Casimir inequalities for a spin-(1, ½, 1, ½) Heisenberg strip with four sites, two pentagons and one hexagon per cell

Each cell n ∈ ℤ has spins aₙ, bₙ, cₙ and dₙ of lengths 1, ½, 1 and ½ (ħ = 1), and

H = Σₙ [aₙ·bₙ + 2 (aₙ·cₙ + aₙ·dₙ + bₙ·aₙ₊₁) + 4 cₙ·bₙ₊₁ + dₙ·cₙ₊₁].

Bound the ground-state energy per cell, e, in exact rationals by adding angular momenta.

Bounds and percentage ranges are rounded outwards (lower ends down, upper ends up), but a fraction's decimal after ≈ is rounded to the nearest. The gap and percentages come from the printed bounds.

Averaged over n, let x = ⟨aₙ·bₙ⟩, y = ⟨aₙ·cₙ⟩, z = ⟨aₙ·dₙ⟩, u = ⟨bₙ·aₙ₊₁⟩, v = ⟨cₙ·bₙ₊₁⟩ and w = ⟨dₙ·cₙ₊₁⟩, so that e = x + 2y + 2z + 2u + 4v + w. A block here is two groups of spins, with one coupling inside each and one between them. The pairs in a group of total length A add up to [A(A + 1) − Σs(s + 1)]/2, and groups of lengths A ≥ B have a scalar product in [−B(A + 1), AB]. A block's lowest level is a linear inequality on the means, and a linear program combines these.

Single bonds give x ≥ −1, y ≥ −2, z ≥ −1, u ≥ −1, v ≥ −1 and w ≥ −1, so e ≥ −1 − 4 − 2 − 2 − 4 − 1 = −14.

Blocks of three spins:
- b₂·(c₁ + a₂) ≥ −½×(2 + 1), so x + v ≥ −3/2 (the last optimum had −2).
- a₁·(c₁ + d₁) ≥ −1×(3/2 + 1), so y + z ≥ −5/2 (was −3).
- c₁·(a₁ + b₂) ≥ −1×(3/2 + 1), so y + v ≥ −5/2 (was −3).
- d₁·(a₁ + c₂) ≥ −½×(2 + 1), so z + w ≥ −3/2 (was −2).
- b₂·(c₁ + a₃) ≥ −½×(2 + 1), so u + v ≥ −3/2 (was −2).
Then e = (x + v) + (y + z) + (y + v) + (z + w) + 2(u + v) ≥ −3/2 − 5/2 − 5/2 − 3/2 − 3 = −11. An optimal point is x = −3/4, y = −7/4, z = −3/4, u = −3/4, v = −3/4, w = −3/4. Such blocks of four, five or six gain nothing in x, y, z, u, v and w alone.

Bring in the uncoupled p = ⟨cₙ·dₙ⟩, q = ⟨dₙ·aₙ₊₁⟩, r = ⟨bₙ·dₙ⟩ and t = ⟨aₙ·bₙ₊₁⟩, which must cancel in the end:
- With a₁ + d₁ of length ½ or 3/2, 3 (a₁ + d₁)·(b₁ + c₁) + 5 a₁·d₁ is at least −15/4 − 5 = −35/4 or −45/4 + 5/2 = −35/4, so 3x + 3y + 5z + 3p + 3r ≥ −35/4.
- With a₂ + c₂ of length 0, 1 or 2, 2 (a₂ + c₂)·(d₁ + d₂ + b₃) + 5 a₂·c₂ is at least 0 − 10 = −10, −5 − 5 = −10 or −9 + 5 = −4, so 5y + 2z + 2v + 2w + 2p + 2q + 2t ≥ −10.
- With b₁ + a₂ of length ½ or 3/2, −3 d₁·(b₁ + a₂) + b₁·a₂ is at least −3/4 − 1 = −7/4 or −9/4 + 1/2 = −7/4, so u − 3q − 3r ≥ −7/4.
- c₁·d₁ ≤ ½×1, so p ≤ 1/2.
- a₁·b₂ ≤ ½×1, so t ≤ 1/2.
Then e = (4/21)(3x + 3y + 5z + 3p + 3r) + (3/7)(x + v) + (2/7)(5y + 2z + 2v + 2w + 2p + 2q + 2t) + (1/21)z + (3/7)(z + w) + (38/21)(u + v) + (4/21)(u − 3q − 3r) + (25/21)v − (8/7)p − (4/7)t ≥ −5/3 − 9/14 − 20/7 − 1/21 − 9/14 − 19/7 − 1/3 − 25/21 − 4/7 − 2/7 = −230/21 ≈ −10.9524. An optimal point is x = −1/2, y = −31/21, z = −1, u = −1/2, v = −1, w = −1/2, p = 1/2, q = 4/21, r = 19/84, t = 1/2.

All two-group blocks of up to six among seven consecutive spins (ordered a₁, b₁, c₁, d₁, a₂, …), with 24 unknowns, give e ≥ −10.3963 from 24 inequalities, a separate certificate that is not printed. The uncoupled p, q, r and t were picked with hindsight, by trying subsets of the means in this program's certificate.

From above, take products of blocks in which two groups at full length are coupled to their least total spin. The projection theorem gives the moments, and a bond between blocks has their product. Periods of 1 and 2 cells were searched.
- Single spins, repeated every two cells: point a₁, b₂, c₂, d₂ up and b₁, c₁, d₁, a₂ down. Then x = −1/2, y = −1, z = −1/2, u = 1/2, v = −1/2 and w = −1/2, so e ≤ −5.
- Pairs, repeated every two cells: couple a₁ with d₁ to total spin ½, pointing up, so that ⟨a₁·d₁⟩ = −1, ⟨aᶻ₁⟩ = 2/3 and ⟨dᶻ₁⟩ = −1/6; likewise c₁ with b₂, pointing down; likewise a₂ with d₂, pointing down; likewise c₂ with b₃, pointing up. Then x = −1/9, y = −4/9, z = −1, u = 1/9, v = −1 and w = −1/9, so e ≤ −62/9 ≈ −6.8889.
- Up to five spins, repeated every cell: couple a₁ + b₂ (spin 3/2) with c₁ + d₁ (spin 3/2) to a singlet, so that, for example, ⟨a₁·c₁⟩ = −5/3, ⟨a₁·d₁⟩ = −5/6 and ⟨d₁·b₂⟩ = −5/12. Then x = 0, y = −5/3, z = −5/6, u = 0, v = −5/6 and w = 0, so e ≤ −25/3 ≈ −8.3333.

Numerically, locally translation-invariant density matrices on 9 spins certify e ≥ −9.536 (2 s for the best cluster tried), and a matrix-product state of bond dimension 32 certifies e ≤ −9.236 (2 s). The gap between the rational bounds −10.3963 (from all two-group blocks) and −25/3 is 2.06, about 22% of |e| ≈ 9.236. By the numerical bounds, the rational lower bound's own error is 41 to 57% of that gap.

The matrix-product state has x = −0.1092, y = −1.4146, z = −0.9199, u = −0.2952, v = −0.9186, w = −0.1932, p = 0.4229, q = 0.1480, r = 0.0329 and t = 0.4110 (uncertified). Its excess over −230/21 is the sum of each inequality's slack times its multiplier:

inequality | slack | multiplier | product
3x + 3y + 5z + 3p + 3r ≥ −35/4 | 0.9465 | 4/21 | 0.1803
x + v ≥ −3/2 | 0.4722 | 3/7 | 0.2024
5y + 2z + 2v + 2w + 2p + 2q + 2t ≥ −10 | 0.8274 | 2/7 | 0.2364
z ≥ −1 | 0.0801 | 1/21 | 0.0038
z + w ≥ −3/2 | 0.3869 | 3/7 | 0.1658
u + v ≥ −3/2 | 0.2862 | 38/21 | 0.5179
u − 3q − 3r ≥ −7/4 | 0.9121 | 4/21 | 0.1737
v ≥ −1 | 0.0814 | 25/21 | 0.0969
p ≤ 1/2 | 0.0771 | 8/7 | 0.0881
t ≤ 1/2 | 0.0890 | 4/7 | 0.0509

These products, from the rounded means, add up to 1.7162.

With coupling J on the x and w bonds, e = Jx + 2y + 2z + 2u + 4v + Jw. Keep to coupled pairs. Other blocks then matter too:
- a₁·(b₁ + c₁ + d₁) ≥ −1×(2 + 1), so x + y + z ≥ −3.
- b₂·(c₁ + a₂ + a₃) ≥ −½×(3 + 1), so x + u + v ≥ −2.
- c₂·(d₁ + a₂ + b₃) ≥ −1×(2 + 1), so y + v + w ≥ −3.

J | optimal x, y, z, u, v, w | e ≥
0 to 3 | −1/2, −3/2, −1, −1/2, −1, −1/2 | −10 − J
3 to 16 | −1, −3/2, −1/2, −1/2, −1/2, −1 | −7 − 2J